Bounds without integrals for a well between two plateaus

(a) A particle on the line has H = −d²/dx² + V with V = tanh³x + 4 tanh²x + (1/4) tanh x (ħ²/2m = 1). E₀ is its lowest energy. Enclose E₀ between the extremes of local energies.
(b) As in (a), with V = tanh³x + 4 tanh²x + (1/2) tanh x.
(c) As in (a), with V = tanh³x + 4 tanh²x + tanh x.

Bounds are rounded outwards (lower ones down, upper ones up). Gaps and percentages come from the rounded numbers as printed.

(a) Put t = tanh x ∈ (−1, 1), so that t′ = 1 − t² and V = t³ + 4t² + t/4, which tends to 11/4 on the left and 21/4 on the right.

The positive function φ = exp(−∫W dx) has the local energy U = Hφ/φ = V + W′ − W². Barta's inequality gives E₀ ≥ inf U. If φ has finite energy, its energy is an average of U, so E₀ ≤ sup U too.

With W = bt + a, U = t³ + (−b² − b + 4)t² + (1/4 − 2ab)t + b − a², and inf U is largest near a = 0.196 and b = 1.39. For W = 4t/3 + 1/6,
  W′ = 4/3 − 4t²/3 and W² = 16t²/9 + 4t/9 + 1/36
  U = t³ + 8t²/9 − 7t/36 + 47/36
  U − 32/25 = t³ + 8t²/9 − 7t/36 + 23/900 = (t − 1/10)²(t + 49/45) + (t/75 + 11/750) ≥ 0
so E₀ ≥ 32/25 = 1.28.

The same form can make sup U small instead. For W = 5t/3 + 1/4,
  W′ = 5/3 − 5t²/3 and W² = 25t²/9 + 5t/6 + 1/16
  U = t³ − 4t²/9 − 7t/12 + 77/48
  743/432 − U = −t³ + 4t²/9 + 7t/12 + 25/216 = (t + 1/3)²(25/24 − t) + 5t²/72 ≥ 0
so E₀ ≤ 743/432 < 1.72. Here W runs from −17/12 to 23/12, so φ decays at both ends.

So 1.28 ≤ E₀ ≤ 1.72, a gap of 35% of the binding energy (1.26 below the continuum at 11/4). Numerically (uncertified) E₀ ≈ 1.492. On the same scale the lower bound misses it by 17%, and the upper by 18%.

(b) Put t = tanh x ∈ (−1, 1), so that t′ = 1 − t² and V = t³ + 4t² + t/2, which tends to 5/2 on the left and 11/2 on the right.

With W = bt + a, U = t³ + (−b² − b + 4)t² + (1/2 − 2ab)t + b − a², and inf U is largest near a = 0.267 and b = 1.37. For W = 7t/5 + 3/10,
  W′ = 7/5 − 7t²/5 and W² = 49t²/25 + 21t/25 + 9/100
  U = t³ + 16t²/25 − 17t/50 + 131/100
  U − 19/15 = t³ + 16t²/25 − 17t/50 + 13/300 = (t − 1/5)²(t + 269/268) + (243/6700)(t + 8/27)² ≥ 0
so E₀ ≥ 19/15 > 1.26.

The same form can make sup U small instead. For W = 5t/3 + 1/3,
  W′ = 5/3 − 5t²/3 and W² = 25t²/9 + 10t/9 + 1/9
  U = t³ − 4t²/9 − 11t/18 + 14/9
  67/40 − U = −t³ + 4t²/9 + 11t/18 + 43/360 = (t + 1/3)²(15/14 − t) + (5/126)(t + 1/10)² ≥ 0
so E₀ ≤ 67/40 < 1.68. Here W runs from −4/3 to 2, so φ decays at both ends.

So 1.26 ≤ E₀ ≤ 1.68, a gap of 40% of the binding energy (1.06 below the continuum at 5/2). Numerically (uncertified) E₀ ≈ 1.442. On the same scale the lower bound misses it by 17%, and the upper by 22%.

(c) Put t = tanh x ∈ (−1, 1), so that t′ = 1 − t² and V = t³ + 4t² + t, which tends to 2 on the left and 6 on the right.

With W = bt + a, U = t³ + (−b² − b + 4)t² + (1 − 2ab)t + b − a², and inf U is largest near a = 0.411 and b = 1.33. For W = 13t/10 + 2/5,
  W′ = 13/10 − 13t²/10 and W² = 169t²/100 + 26t/25 + 4/25
  U = t³ + 101t²/100 − t/25 + 57/50
  U − 9/8 = t³ + 101t²/100 − t/25 + 3/200 = (t − 1/50)²(t + 21/20) + (t/625 + 729/50000) ≥ 0
so E₀ ≥ 9/8 = 1.125.

The same form can make sup U small instead. For W = 8t/5 + 3/5,
  W′ = 8/5 − 8t²/5 and W² = 64t²/25 + 48t/25 + 9/25
  U = t³ − 4t²/25 − 23t/25 + 31/25
  77/50 − U = −t³ + 4t²/25 + 23t/25 + 3/10 = (t + 1/2)²(29/25 − t) + (1/100)(t + 1) ≥ 0
so E₀ ≤ 77/50 = 1.54. Here W runs from −1 to 11/5, so φ decays at both ends.

So 1.125 ≤ E₀ ≤ 1.540, a gap of 59% of the binding energy (0.704 below the continuum at 2). Numerically (uncertified) E₀ ≈ 1.2958. On the same scale the lower bound misses it by 24%, and the upper by 35%.